The best order of 4 unequal ions in a linear harmonic trap

4 classical particles move on the x axis: 2 of kind A (charge q = 4, trap energy 2x²) and 2 of kind B (charge q = 9, trap energy 4.5x²). A pair at distance r adds qq′/r. Find the order in the ground state, and enclose its energy E₀.

Bounds, including the cost of other orders, are rounded outwards (lower ones down, upper ones up), and the closest rival's energy down and its slack up. Percentages come from the printed bounds.

Clusters first. Write each trap energy as kx²/2. The k total 26, so Lagrange's identity bounds the trap energy below by Σ_pairs kk′r²/52, and each pair can be minimized alone.
pair | number | energy | best r | minimum
AA | 1 | (4/13)r² + 16/r | 2.962 | 8.1013
AB | 4 | (9/13)r² + 36/r | 2.962 | 18.2279
BB | 1 | (81/52)r² + 81/r | 2.962 | 41.0127
So E₀ ≥ 122.02. The sum of a triple's three such pair energies has the minimum (certified as below) ABA 48.3437 (×2), ABB 84.7862 (×2). Each pair lies in 2 triples, and dividing the total by 2 gives E₀ ≥ 133.12.

In a fixed order each pair energy is convex in x′ − x, so it lies above its tangent at trial positions, a constant force qq′/r². The particles then decouple. With G the net force on one from the others, minimizing kx²/2 − Gx gives E ≥ E_trial − Σ (kx − G)²/(2k) for that whole order. Take ABBA at −3, −1.1, 1.1, 3. For each later particle, a row gives the distance, the pair energy and the force on that particle.
A₁ | 1.9, 18.9474, 9.972 | 4.1, 8.7805, 2.142 | 6, 2.6667, 0.444
B₂ | 2.2, 36.8182, 16.736 | 4.1, 8.7805, 2.142
B₃ | 1.9, 18.9474, 9.972
particle | G | kx | slack
A₁ | −12.558 | −12 | 0.039
B₂ | −8.906 | −9.9 | 0.055
B₃ | 8.906 | 9.9 | 0.055
A₄ | 12.558 | 12 | 0.039
The rows' pair energies sum to 30.3946 + 45.5987 + 18.9474, and the trap adds 46.8900. The minimum for ABBA is therefore in [141.64, 141.84].

trial for ABBA | lower | upper | gap/E₀
equal spacing 2 from −3, matched to the equilibrium | 139.8 | 142.2 | 1.7%
equilibrium rounded to 0.1 | 141.64 | 141.84 | 0.14%
equilibrium rounded to 0.01 | 141.7969 | 141.8019 | 0.0035%
equilibrium rounded to 0.001 | 141.800871 | 141.800919 | 3.4×10⁻⁵%
Measured from the final upper bound, the cluster bounds leave 14% and 6.1%.

The closest rival, AABB, taken at −3.2, −1.7, 0, 2.2, has the unbalanced forces 0.939, −0.913, −0.763, 0.537, so it can't go below its energy less its slack, 143.848 − 0.263 = 143.585. Certifying all 4 orders (up to reflection) at their equilibria, in interval arithmetic, took under 0.01 s.
rank | order | spacings | E, at least
1 | ABBA | 1.94, 2.17, 1.94 | 141.800907
2 | AABB | 1.43, 1.71, 2.23 | 143.80
3 | ABAB | 1.92, 1.67, 1.73 | 144.28
4 | BAAB | 1.69, 1.22, 1.69 | 147.16
The first equilibrium's energy is at most 141.800908. So 141.800907 ≤ E₀ ≤ 141.800908, and the ground state is ABBA. Any inequivalent order costs at least 1.9 more, about 1.3% of E₀.